Five particles with an exponential well: the lowest level of each permutation symmetry

Five particles of equal mass move in the three-dimensional continuum at zero total momentum, with H = Σpᵢ²/2m + Σv(rᵢⱼ) over 10 pairs and v(r) = −4 exp(−r). Units are ħ = m = 1. Functions of their positions are sorted by Young diagrams, from the symmetric [5] to the antisymmetric [1,1,1,1,1]. Bound the bottom E of the spectrum for each diagram. Which orderings follow?

Bounds and ranges are rounded outwards (lower ends down, upper ends up). Gaps come from the printed numbers.

Pairs. At zero total momentum H is the sum over pairs of ap² + v with a = 2/5 (Hall–Post), so an even pair is above that operator's lowest even level, and an odd pair above its lowest odd one (0 if there is none). These are at least −0.8730 and −0.1337. On average, even pairs outnumber odd ones by the diagram's content, Σ(column − row).
Stars. H is also half the sum, over each choice of a central particle, of the others moving independently around it in ap² + v with a = 1/4 (Lévy-Leblond). They must fill its levels as if each column of the diagram were one kind of fermion. Let Fₙ be the sum of the lowest n states; labels such as 1p count the levels within a partial wave. A column of length n then contributes [(5 − n)Fₙ + nFₙ₋₁]/2. The lowest states are at or above −1.1805 (1s) and −0.3995 (1p ×3).
diagram | content | even, odd pairs | pairs: E ≥
[5] | 10 | 10, 0 | −8.730
[4,1] | 5 | 7.5, 2.5 | −6.882
[3,2] | 2 | 6, 4 | −5.773
[3,1,1] | 0 | 5, 5 | −5.034
[2,2,1] | −2 | 4, 6 | −4.295
[2,1,1,1] | −5 | 2.5, 7.5 | −3.186
[1,1,1,1,1] | −10 | 0, 10 | −1.337
Stars beat pairs for none of these; for [1,1,1,1,1] they give 2.5 F₄ ≥ −5.948.

Upper bounds come from one determinant for each column, a product that has exactly that symmetry because the columns fill nested sets of oscillator orbitals, the lowest being exp(−r²/2s), filled in the order x, y, z, xx, xy, xz, yy, …. With Q quanta, their internal kinetic energy is (Q + 6)/2s, and their potential energy is a sum of Talmi integrals Iₖ, the means of v in the densities r²ᵏ exp(−r²/2s). As v is concave in r², any tangent α + λr² lies above it, and that solvable problem bounds E from the same side (envelope theory). The gap to the best lower bound is relative to the size of the lower bound.
diagram | Q | ⟨V⟩ | s | E ≤ | envelope: E ≤ | gap
[5] | 0 | 10I₀ | 0.448 | −8.410 | −5.877 | 3.7%
[4,1] | 1 | (15/2)I₀ + (5/2)I₁ | 0.535 | −6.277 | −3.654 | 8.8%
[3,2] | 2 | (23/4)I₀ + (7/2)I₁ + (3/4)I₂ | 0.641 | −4.469 | −1.830 | 23%
[3,1,1] | 2 | 5I₀ + 5I₁ | 0.639 | −4.323 | −1.830 | 14%
[2,2,1] | 3 | (7/2)I₀ + (11/2)I₁ + I₂ | 0.777 | −2.735 | −0.374 | 36%
[2,1,1,1] | 3 | (5/2)I₀ + (15/2)I₁ | 0.775 | −2.538 | −0.374 | 20%
[1,1,1,1,1] | 5 | (81/8)I₁ − (11/4)I₂ + (21/8)I₃ | 1.29 | −0.211 | – | 84%

What follows. The bounds order 19 of the 21 pairs of diagrams, through chains of these steps: [5] is below [4,1]; [4,1] is below [3,2] and [3,1,1]; [3,2] and [3,1,1] are below [2,2,1] and [2,1,1,1]; [2,2,1] and [2,1,1,1] are below [1,1,1,1,1]. The step from [5] to [4,1] costs between 1.52 and 2.46.